Quantum Max Cut on a graph with 10 vertices and 17 edges

On 10 qubits, hᵢⱼ = (1 − SWAPᵢⱼ)/2 projects on a singlet. Bound the top eigenvalue λ of Σ hᵢⱼ over the 17 edges 1–2, 1–4, 1–5, 2–3, 2–7, 3–4, 3–10, 4–5, 4–10, 5–6, 5–9, 6–7, 6–9, 7–8, 8–9, 8–10, 9–10.

Bounds are rounded outwards (lower ones down, upper ones up). Percentages come from the printed bounds, and the share of λ that the matching achieves is rounded down.

Any state's score bounds λ from below. A maximum cut, {1,3,5,7,9,10} | {2,4,6,8}, misses 1–5, 3–10, 5–9, 9–10, and scores 13/2 as a product state. Singlets on the matching 1–5, 2–3, 4–10, 6–9, 7–8 leave 1/4 on the other edges, and score 5 + 12/4 = 8.

From above, a star of d edges has Σh ≤ (d+1)/2, so the positive parts of 2⟨h⟩ − 1 form a fractional matching. Its dual, yᵢ + yⱼ ≥ 1 with y = 1/2 on every vertex, gives λ ≤ (17 + 5)/2 = 11.

Squares of Hermitian operators are nonnegative, and expand by h² = h and {hᵢⱼ, hᵢₖ} = (hᵢⱼ + hᵢₖ − hⱼₖ)/2. Images are under the 4 symmetries generated by (1 3)(5 10)(6 8) and (1 6)(2 7)(3 8)(4 9).
  (5 − 3(h₁,₂ + h₂,₃) − h₂,₇)² = 25 − 15(h₁,₂ + h₂,₃) − 6h₂,₇ − 4.5h₁,₃ − 1.5(h₁,₇ + h₃,₇), weight 4, 2 images
  (7 − 4(h₁,₂ + h₂,₃) − 2h₂,₇)² = 49 − 28(h₁,₂ + h₂,₃) − 16h₂,₇ − 8h₁,₃ − 4(h₁,₇ + h₃,₇), weight 3, 2 images
  (3 − 2(h₁,₄ + h₁,₅ + h₄,₅))² = 9 − 6(h₁,₄ + h₁,₅ + h₄,₅), weight 24, 4 images
The weighted sum is ≥ 0, with constant 2×4×25 + 2×3×49 + 4×24×9 = 1358. Dropping non-edges, each coefficient of −h should reach 144:
  1–2, 2–3, 6–7, 7–8: 4×15 + 3×28 = 144
  1–4, 3–4, 6–9, 8–9: 24×6 = 144
  1–5, 3–10, 5–6, 8–10: 24×6 = 144
  2–7: 2×4×6 + 2×3×16 = 144
  4–5, 4–10, 5–9, 9–10: 24×6 = 144
So λ ≤ 1358/144 < 9.4306.

Diagonalization certifies 8.93886 ≤ λ ≤ 8.93887. Measured from the lower end, the stars are 23% off and these squares 5.5%. At level k of a hierarchy, a semidefinite program finds the best sum of squares of degree-k polynomials in Paulis or swaps:
  Pauli level 1 (16 moments): λ ≤ 12.3804, 39% off
  swap level 1 (194 moments): λ ≤ 9.2347, 3.3% off
  Pauli level 2 (194 moments, 0.1 s): λ ≤ 9.1010, 1.8% off
  swap level 1 plus products of two edges (799 moments, 0.9 s): λ ≤ 8.93887, <0.001% off

Uncertified ⟨h⟩ at swap level 1 (in brackets, the top eigenstate), for one edge of each symmetry class: 0.69 (0.71) on 1–2, 0.47 (0.45) on 1–4, 0.47 (0.38) on 1–5, 0.53 (0.50) on 2–7, 0.54 (0.58) on 4–5.

Total spin 5 scores 0. For each lower total spin S, the top eigenvalue, and its bound from swap level 1 with ⟨hS²⟩ = S(S+1)⟨h⟩ imposed:
  S = 4, irrep [9,1], dimension 10 − 1 = 9: 3; bound 3.112
  S = 3, irrep [8,2], dimension 45 − 10 = 35: 5.441; bound 5.796
  S = 2, irrep [7,3], dimension 120 − 45 = 75: 7.494; bound 7.752
  S = 1, irrep [6,4], dimension 210 − 120 = 90: 8.614; bound 8.948
  S = 0, irrep [5,5], dimension 252 − 210 = 42: 8.939; bound 9.225
Only S = 0 and 1 have bounds reaching λ.

By the printed squares alone, the matching achieves 8/9.4306 ≥ 84.8% of λ.